A particle in a polyiamond of 34 triangles

▲A ▼B ▲C ▼D ▲E ·· ·· ·· ·· ··
▼F ▲G ▼H ▲I ▼J ▲K ▼L ·· ·· ··
·· ▼M ▲N ▼O ▲P ▼Q ▲R ▼S ▲T ▼U
▼V ▲W ▼X ▲Y ▼Z ▲a ▼b ▲c ▼d ▲e
·· ▼f ·· ·· ▲g ▼h ·· ·· ·· ··

These equilateral triangles of side 1 are joined along their common edges. Bound the lowest eigenvalue λ₁ of the continuum −∇² with hard walls. How fast do the bounds converge?

Bounds are rounded outwards (lower ones down, upper ones up), and the tabulated levels μ are rounded down. Gaps and errors come from the printed numbers.

The area is 17√3/2, so Faber–Krahn gives λ₁ ≥ 1.234. Along the three lattice directions, chord lengths ℓ are at most (5, 5, 4) in O; (5, 4, 4) in I, N and X; (4, 4, 4) in J. Each chord costs at least π²/ℓ², |∇ψ|² is 2/3 of the three squared derivatives' sum, and no triangle, listed or not, has a smaller Σ1/ℓ² than the first, so λ₁ ≥ (2π²/3)(1/25 + 1/25 + 1/16) ≥ 0.9376.

Crouzeix–Raviart functions are linear on each triangle and match only at edge midpoints. Their lowest level μ obeys μu = 16u − 4s, where s sums u over the other edges of an edge's two triangles. By Collatz–Wielandt, the largest s/u for any positive u on the 40 inner edges bounds μ from below:

edge | u | s | s/u ≤
AB | 8 | 9 + 19 = 28 | 3.500
AF | 9 | 8 + 22 = 30 | 3.334
BC | 19 | 8 + 21 + 39 = 68 | 3.579
CD | 21 | 19 + 39 + 16 = 74 | 3.524
CH | 39 | 19 + 21 + 41 + 59 = 140 | 3.590
DE | 16 | 21 + 36 = 57 | 3.563
EJ | 36 | 16 + 61 + 52 = 129 | 3.584
FG | 22 | 9 + 41 + 28 = 78 | 3.546
GH | 41 | 39 + 22 + 28 + 59 = 148 | 3.610
GM | 28 | 22 + 41 + 38 = 101 | 3.608
HI | 59 | 39 + 41 + 61 + 72 = 213 | 3.611
IJ | 61 | 36 + 59 + 72 + 52 = 219 | 3.591
IO | 72 | 59 + 61 + 64 + 76 = 260 | 3.612
JK | 52 | 36 + 61 + 31 + 59 = 187 | 3.597
KL | 31 | 52 + 59 = 111 | 3.581
KQ | 59 | 52 + 31 + 72 + 58 = 213 | 3.611
MN | 38 | 28 + 64 + 45 = 137 | 3.606
NO | 64 | 72 + 38 + 45 + 76 = 231 | 3.610
NX | 45 | 38 + 64 + 28 + 32 = 162 | 3.600
OP | 76 | 72 + 64 + 72 + 66 = 274 | 3.606
PQ | 72 | 59 + 76 + 66 + 58 = 259 | 3.598
PZ | 66 | 76 + 72 + 41 + 49 = 238 | 3.607
QR | 58 | 59 + 72 + 33 + 45 = 209 | 3.604
RS | 33 | 58 + 45 + 15 = 118 | 3.576
Rb | 45 | 58 + 33 + 42 + 28 = 161 | 3.578
ST | 15 | 33 + 8 + 13 = 54 | 3.600
TU | 8 | 15 + 13 = 28 | 3.500
Td | 13 | 15 + 8 + 14 + 8 = 45 | 3.462
VW | 11 | 28 + 11 = 39 | 3.546
WX | 28 | 45 + 11 + 11 + 32 = 99 | 3.536
Wf | 11 | 11 + 28 = 39 | 3.546
XY | 32 | 45 + 28 + 41 = 114 | 3.563
YZ | 41 | 66 + 32 + 49 = 147 | 3.586
Za | 49 | 66 + 41 + 42 + 28 = 177 | 3.613
ab | 42 | 45 + 49 + 28 + 28 = 150 | 3.572
ah | 28 | 49 + 42 + 8 = 99 | 3.536
bc | 28 | 45 + 42 + 14 = 101 | 3.608
cd | 14 | 13 + 28 + 8 = 49 | 3.500
de | 8 | 13 + 14 = 27 | 3.375
gh | 8 | 28 | 3.500

So μ ≥ 16 − 4×177/49 = 76/49, from Za. Liu's bound 1/λ₁ ≤ 1/μ + (0.1893h)² allows for what such functions miss on triangles of side h. With h = 1 it gives λ₁ ≥ 1.469. From above, take a continuous piecewise linear ψ with these values on the lattice with h = 1/2, where dots lie on the wall:

     ·   ·   ·   ·   ·
   ·   3   5   6   5   ·
 ·   3   8  11  12   8   ·   ·   ·
   ·   6  12  16  15  10   4   ·
     ·   8  15  18  16  10   ·   ·   ·   ·   ·
       ·   9  15  17  15   9   4   2   1   ·
 ·   ·   ·   9  13  14  11   7   4   2   ·
   ·   1   3   6   8   8   6   4   2   1   ·
     ·   1   ·   ·   ·   3   ·   ·   ·   ·   ·
       ·   ·       ·   1   ·
         ·       ·   ·   ·

With Σψ² = 4043 and Σψψ′ = 10639 over neighbouring pairs, λ₁ ≤ 32(12129 − 10639)/(12129 + 10639) ≤ 2.095. On finer meshes, the same two methods give:

h | edges | μ | lower | upper | gap/upper | time
1/2 | 182 | 1.8041 | 1.7754 | 2.0850 | 15% | 10 ms
1/4 | 772 | 1.87618 | 1.8683 | 1.9805 | 5.7% | 30 ms
1/8 | 3176 | 1.90430 | 1.90227 | 1.94485 | 2.2% | 60 ms
1/16 | 12880 | 1.91552 | 1.91500 | 1.93181 | 0.87% | 0.6 s (also bounding λ₂ to λ₅)

Given λ₂ ≥ 3.57 from the last mesh, Lehmann–Goerisch with 3097 quartic functions narrows this to 1.923314 ≤ λ₁ ≤ 1.923396.

Against λ₁ ≈ 1.92336, halving h divides the lower bound's error by 2.69, 2.61 and 2.52 in turn, and the upper bound's by 2.83, 2.66 and 2.54. The widest corners are 300°, where ψ grows as r^(3/5), so the factor should tend to 2^(6/5) = 2.30 rather than 4.